Handy–Bessis bounds for a linear rotor in the potential −3 cos θ − 6 cos²θ, with M = 0

A linear rigid rotor at an angle θ to a field has H = J² + V, with V = −3 cos θ − 6 cos²θ, in units of its rotational constant. Its angular momentum about the field is M = 0, and J is not truncated. Bound the lowest level of this sector, E₀.

Bounds, including derived ones, are rounded outwards (lower ones down, upper ones up). Widths and widening factors come from the printed numbers, and keep two significant digits.

Let z = cos θ, with a prime for d/dz. The lowest state has no node, so μₜ = ∫zᵗψ dz are the moments of a positive measure. For a test function h, (H − E)h = R with
  R = (z² − 1)h″ + 2zh′ + (−6z² − 3z − E)h.
At E = E₀, ∫Rψ dz = 0. Taking h = zᵗ gives
  −6μₜ₊₂ − 3μₜ₊₁ + [t(t + 1) − E]μₜ − t(t − 1)μₜ₋₂ = 0
With μ₀ = 1, in terms of E and μ₁,
  μ₂ = (−E − 3μ₁)/6
  μ₃ = (E + 7μ₁ − 2Eμ₁)/12
  μ₄ = (−24 − 15E + 2E² − 57μ₁ + 12Eμ₁)/72
  μ₅ = (24 + 39E − 4E² + 81μ₁ − 74Eμ₁ + 4E²μ₁)/144
  μ₆ = (−1032 − 381E + 122E² − 4E³ − 1659μ₁ + 816Eμ₁ − 36E²μ₁)/864

Their Hankel matrix must be positive, also when weighted by 1 − z². For instance,
  μ₂ − μ₁² = (−E − 3μ₁ − 6μ₁²)/6 ≥ 0
  μ₂μ₄ − μ₃² = (12E + 6E² − E³ + 36μ₁ + 30Eμ₁ − 3E²μ₁ + 12μ₁² + 24Eμ₁² − 6E²μ₁²)/216 ≥ 0
Where that fails, some h has R > 0, which the integral above forbids at E₀. At E = −6.5,
  h = z² + 0.5
  h′ = 2z
  h″ = 2
  R = −6z⁴ − 3z³ + 9.5z² − 1.5z + 1.25
R is positive for −1 < z < 1. As h > 0 too, the local energy E + R/h exceeds E, and E₀ > −6.5 (Barta).
At E = −4.526,
  h = z⁶ + 2z⁵ + 3.3z⁴ + 6.2z³ + 8.6z² + 7.5z + 3.806
  h′ = 6z⁵ + 10z⁴ + 13.2z³ + 18.6z² + 17.2z + 7.5
  h″ = 30z⁴ + 40z³ + 39.6z² + 37.2z + 17.2
  R = −6z⁸ − 15z⁷ + 20.726z⁶ + 21.952z⁵ − 19.2642z⁴ − 8.3388z³ + 5.5876z² + 0.327z + 0.025956
R is positive for −1 < z < 1. Also h > 0, so E₀ > −4.526.
At E = −4.2,
  h = −z⁴ − 2z³ − z² − 2z − 0.4
  h′ = −4z³ − 6z² − 2z − 2
  h″ = −12z² − 12z − 2
  R = 6z⁶ + 15z⁵ − 12.2z⁴ − 17.4z³ + 10.2z² + 0.8z + 0.32
R is positive for −1 < z < 1, with minimum 0.059 at z ≈ 0.781. Here h changes sign at z ≈ −0.214. Kept only where h < 0, so that hR < 0, the test function is a trial state of energy below E, so E₀ < −4.2.
At E = −4.5,
  h = −z⁶ − 2z⁵ − 3.3z⁴ − 6.4z³ − 8.5z² − 7.7z − 3.71
  h′ = −6z⁵ − 10z⁴ − 13.2z³ − 19.2z² − 17z − 7.7
  h″ = −30z⁴ − 40z³ − 39.6z² − 38.4z − 17
  R = 6z⁸ + 15z⁷ − 20.7z⁶ − 20.7z⁵ + 19.35z⁴ + 6.1z³ − 4.29z² − 0.52z + 0.305
R is positive for −1 < z < 1, with minimum 0.013 at z ≈ 0.344. Here h < 0, so the local energy E + R/h is below E, and E₀ < −4.5.
The table has the best bounds found as more moments are used, each with an exactly checked h. Diagonalization guides the search for E. The interval's width is relative to the first excitation energy in this sector, E₁ − E₀ ≈ 4.31.

moments up to | matrix size | E₀ | width | seconds
z² | 2 | [−9.1, 0.4] | 2.2 | 0.03
z⁴ | 3 | [−5.9, −1.5] | 1.0 | 0.03
z⁶ | 4 | [−4.71, −4.30] | 0.095 | 0.03
z⁸ | 5 | [−4.523, −4.502] | 0.0049 | 0.04
z¹⁰ | 6 | [−4.51246, −4.51190] | 1.3×10⁻⁴ | 0.04
z¹² | 7 | [−4.5121799, −4.5121704] | 2.2×10⁻⁶ | 0.05
z¹⁴ | 8 | [−4.51217517, −4.51217504] | 3.0×10⁻⁸ | 0.06

With moments up to z⁸: leaving out the matrix weighted by 1 − z² widens the interval to [−46.6, −4.26], by a factor of 2000.

E₀ is concave in the coefficient of z² in V, with slope ⟨z²⟩. The same method gives E₀ ≥ −4.7724349 at −6.4 and E₀ ≥ −4.2550498 at −5.6. The chords to E₀ ≤ −4.51217504 at −6 put ⟨z²⟩ in [0.6428, 0.6507], and diagonalization gives 0.6468.

Perturbation theory about the free rotor multiplies its lowest state by 1 + h₁ + h₂ + …, with
  h₁ = 1.5z + z²
  h₂ = (90z + 61z² + 60z³ + 18z⁴)/60
Its partial sums, of the terms as rounded, compare with the best bounds on E₀ as follows.

order | energy term | sum | (sum − nearer bound)/(E₁ − E₀)
0 and 1 | −2 | −2.0000 | 0.58
2 | −61/30 ≈ −2.0333 | −4.0333 | 0.11
3 | −662/315 ≈ −2.1016 | −6.1349 | −0.38
4 | ≈ −0.7574 | −6.8923 | −0.55
5 | ≈ 2.4757 | −4.4166 | 0.022
6 | ≈ 5.5006 | 1.0840 | 1.3

Let E* be the lowest level for M = 1. With test functions (1 − z²)^(1/2) h,
  R = (z² − 1)h″ + 4zh′ + (−6z² − 3z + 2 − E)h
  −6μₜ₊₂ − 3μₜ₊₁ + [(t + 1)(t + 2) − E]μₜ − t(t − 1)μₜ₋₂ = 0
  μ₂ = (2 − E − 3μ₁)/6
  μ₃ = (−2 + E + 15μ₁ − 2Eμ₁)/12
  μ₄ = (30 − 31E + 2E² − 117μ₁ + 12Eμ₁)/72
At E = −0.4,
  h = z⁴ + z³ + 2z² + 1.7z + 1.9
  h′ = 4z³ + 3z² + 4z + 1.7
  h″ = 12z² + 6z + 4
  R = −6z⁶ − 9z⁵ + 15.4z⁴ + 4.2z³ − 3.7z² − 0.82z + 0.56
R is positive for −1 < z < 1, with minimum 0.17 at z ≈ 0.356. Also h > 0, so E* > −0.4.
At E = 0,
  h = −z⁴ − 2z³ − 2.7z² − 3.2z − 2.66
  h′ = −4z³ − 6z² − 5.4z − 3.2
  h″ = −12z² − 12z − 5.4
  R = 6z⁶ + 15z⁵ − 7.8z⁴ − 12.7z³ + 5.16z² + 0.78z + 0.08
R is positive for −1 < z < 1, with minimum 0.054 at z ≈ −0.0622. Here h < 0, so the local energy E + R/h is below E, and E* < 0.
Moments up to z¹⁴ put E* in [−0.14386188, −0.14386184], and E* − E₀ in [4.36831316, 4.36831333].